The order of the low levels of He₂H₂⁴⁺ (60° rhombus, R = 0.8 bohr)

Two electrons move in the continuum around fixed nuclei: He(1), H(1), He(2) and H(2) go round a rhombus of side R, whose angle at He(1) is 60°, where R = 0.8. In atomic units Ĥ = h₁ + h₂ + 1/r₁₂, with h = −∇²/2 − 2/r_He(1) − 1/r_H(1) − 2/r_He(2) − 1/r_H(2). Energies omit the nuclear repulsion, 1/0.8 + 4·2/0.8 + 4/1.3856 ≈ 14.137. The point group is D2h, with He(1) at (0.69, 0, 0), H(1) at (0, 0.40, 0), He(2) at (−0.69, 0, 0) and H(2) at (0, −0.40, 0). Levels are numbered 1¹Ag, 2¹Ag, … in each sector. How much of their order can be proved?

Bounds are rounded outwards (lower ones down, upper ones up). Gaps come from the printed numbers.

The states of h below −0.92 are counted by the eigenvalues above 1 of its Birman–Schwinger kernel. Expanding that in 2024 Sturmians, with a bound on the rest, shows that eigenvalue number 30 is at most 0.964, so there are only 29: 7×ag + 5×b₃u + 5×b₂u + 5×b₁u + 2×b₁g + 2×b₂g + 2×b₃g + au. Gaussian orbitals |i⟩ approximate those, and 3×ag + b₁g + b₂g + b₃g + 2×b₂u + 2×b₃u + b₁u more allow for correlation. Bounds on their residuals prove h ≥ Σ eᵢ|i⟩⟨i| − 0.92(1 − P), where P projects on all 40. These are the main ones used below, with their radius about the centre of charge, their mean inverse distance from each kind of centre (which shows where they sit) and their e:

orbital | √⟨r²⟩ | ⟨1/r_He(1)⟩ | ⟨1/r_H(1)⟩ | e
1ag | 0.745 | 1.50 | 1.63 | −6.731
1b₃u | 0.983 | 1.64 | 1.13 | −4.933
1b₂u | 1.16 | 0.92 | 1.24 | −3.581
1b₁u | 1.28 | 0.86 | 0.94 | −3.240
2ag | 1.7 | 0.82 | 0.89 | −2.707
3ag | 1.7 | 0.87 | 0.77 | −2.386
1b₁g | 1.9 | 0.68 | 0.67 | −2.048
1b₂g | 1.9 | 0.66 | 0.62 | −1.997
2b₃u | 2.3 | 0.63 | 0.54 | −1.993
4ag | 2.1 | 0.55 | 0.59 | −1.821
1b₃g | 2.1 | 0.55 | 0.59 | −1.817

Without repulsion a configuration has its bare energy, the sum of its e. A state with an electron outside P is only known to lie above −6.731 − 0.92 = −7.651, a ceiling on every bound from these orbitals. Bazley's projection restores part of the repulsion: by Cauchy–Schwarz, 1/r₁₂ is at least the operator that is (Q r₁₂ Q)⁻¹ on a set Q of configurations and 0 elsewhere, so that replacement lowers every level. Here Q holds all 1600 products, and the true Ĥ in the same space gives upper bounds (65 s). Each gap is relative to the level's distance below the one-electron ion at −6.730.

level | leading configuration (uncertified) | its bare energy | lower | upper | gap
1¹Ag | (1ag)² 98% | −6.731 − 6.731 = −13.462 | −12.253 | −12.194 | 1.1%
1³B₃u | 1ag 1b₃u over 99% | −6.731 − 4.933 = −11.664 | −10.856 | −10.844 | 0.29%
1¹B₃u | 1ag 1b₃u 97% | −6.731 − 4.933 = −11.664 | −10.370 | −10.278 | 2.6%
1³B₂u | 1ag 1b₂u 99% | −6.731 − 3.581 = −10.312 | −9.517 | −9.502 | 0.54%
1¹B₂u | 1ag 1b₂u 96% | −6.731 − 3.581 = −10.312 | −9.317 | −9.268 | 1.9%
1³B₁u | 1ag 1b₁u 98% | −6.731 − 3.240 = −9.971 | −9.218 | −9.204 | 0.57%
1¹B₁u | 1ag 1b₁u 96% | −6.731 − 3.240 = −9.971 | −9.087 | −9.048 | 1.7%
2¹Ag | (1b₃u)² 79% | −4.933 − 4.933 = −9.866 | −8.915 | −8.865 | 2.3%
1³Ag | 1ag 2ag 93% | −6.731 − 2.707 = −9.438 | −8.802 | −8.790 | 0.58%
3¹Ag | 1ag 2ag 73% | −6.731 − 2.707 = −9.438 | −8.691 | −8.656 | 1.8%
2³Ag | 1ag 3ag 92% | −6.731 − 2.386 = −9.117 | −8.450 | −8.431 | 1.1%
4¹Ag | 1ag 3ag 65% | −6.731 − 2.386 = −9.117 | −8.335 | −8.270 | 4.2%
2³B₃u | 1ag 2b₃u 97% | −6.731 − 1.993 = −8.724 | −8.239 | −8.228 | 0.73%
1¹B₁g | 1ag 1b₁g 89% | −6.731 − 2.048 = −8.779 | −8.206 | −8.190 | 1.1%
2¹B₃u | 1ag 2b₃u 93% | −6.731 − 1.993 = −8.724 | −8.205 | −8.179 | 1.8%
1³B₁g | 1ag 1b₁g 95% | −6.731 − 2.048 = −8.779 | −8.199 | −8.183 | 1.1%
1³B₂g | 1ag 1b₂g 95% | −6.731 − 1.997 = −8.728 | −8.168 | −8.147 | 1.5%
1¹B₂g | 1ag 1b₂g 93% | −6.731 − 1.997 = −8.728 | −8.166 | −8.142 | 1.7%
3³Ag | 1ag 4ag 95% | −6.731 − 1.821 = −8.552 | −8.038 | −8.021 | 1.3%
1³B₃g | 1ag 1b₃g 95% | −6.731 − 1.817 = −8.548 | −8.036 | −8.020 | 1.2%
5¹Ag | 1ag 4ag 94% | −6.731 − 1.821 = −8.552 | −8.034 | −8.014 | 1.6%
1¹B₃g | 1ag 1b₃g 95% | −6.731 − 1.817 = −8.548 | −8.032 | −8.013 | 1.5%

The same calculation puts every other level at −8.007 or above, so exactly 12·1 + 10·3 = 42 states lie lower, counting each level's spin and spatial degeneracy. The proved order is 1¹Ag < 1³B₃u < 1¹B₃u < 1³B₂u < 1¹B₂u < 1³B₁u < 1¹B₁u < 2¹Ag < 1³Ag < 3¹Ag < 2³Ag < 4¹Ag < 2³B₃u < {1¹B₁g, 2¹B₃u, 1³B₁g} < {1³B₂g, 1¹B₂g} < {3³Ag, 1³B₃g, 5¹Ag, 1¹B₃g}, with overlapping enclosures in braces. Repulsion puts 2³B₃u below 1³B₁g, although 1ag 2b₃u starts 0.055 above 1ag 1b₁g.

Separate Temple–Lehmann bounds with correlated Gaussians narrow 1¹Ag to [−12.19857737, −12.19857413], 1³B₃u to [−10.84502640, −10.84502281] and 1¹B₃u to [−10.2866623, −10.2866520].

Where one configuration makes up at least half of both a triplet and a singlet of the same symmetry, the best of these enclosures test Hund's rule. The means are those of the pure configuration in each spin:

configuration | levels | ⟨r₁₂⟩ | ⟨1/r₁₂⟩ | singlet − triplet | lower level
1ag 1b₃u | 1³B₃u, 1¹B₃u | 1.36, 0.894 | 0.837, 1.49 | [0.55836051, 0.55837440] | triplet
1ag 1b₂u | 1³B₂u, 1¹B₂u | 1.39, 1.15 | 0.835, 1.14 | [0.185, 0.249] | triplet
1ag 1b₁u | 1³B₁u, 1¹B₁u | 1.47, 1.28 | 0.794, 1.01 | [0.117, 0.170] | triplet
1ag 2ag | 1³Ag, 3¹Ag | 1.71, 1.65 | 0.696, 0.892 | [0.099, 0.146] | triplet
1ag 3ag | 2³Ag, 4¹Ag | 1.69, 1.67 | 0.700, 0.798 | [0.096, 0.180] | triplet
1ag 2b₃u | 2³B₃u, 2¹B₃u | 2.29, 2.28 | 0.518, 0.582 | [0.023, 0.060] | triplet
1ag 1b₁g | 1³B₁g, 1¹B₁g | 1.87, 1.85 | 0.634, 0.682 | [−0.023, 0.009] | undecided
1ag 1b₂g | 1³B₂g, 1¹B₂g | 1.91, 1.90 | 0.618, 0.658 | [−0.019, 0.026] | undecided
1ag 4ag | 3³Ag, 5¹Ag | 2.08, 2.07 | 0.562, 0.582 | [−0.013, 0.024] | undecided
1ag 1b₃g | 1³B₃g, 1¹B₃g | 2.08, 2.08 | 0.560, 0.579 | [−0.012, 0.023] | undecided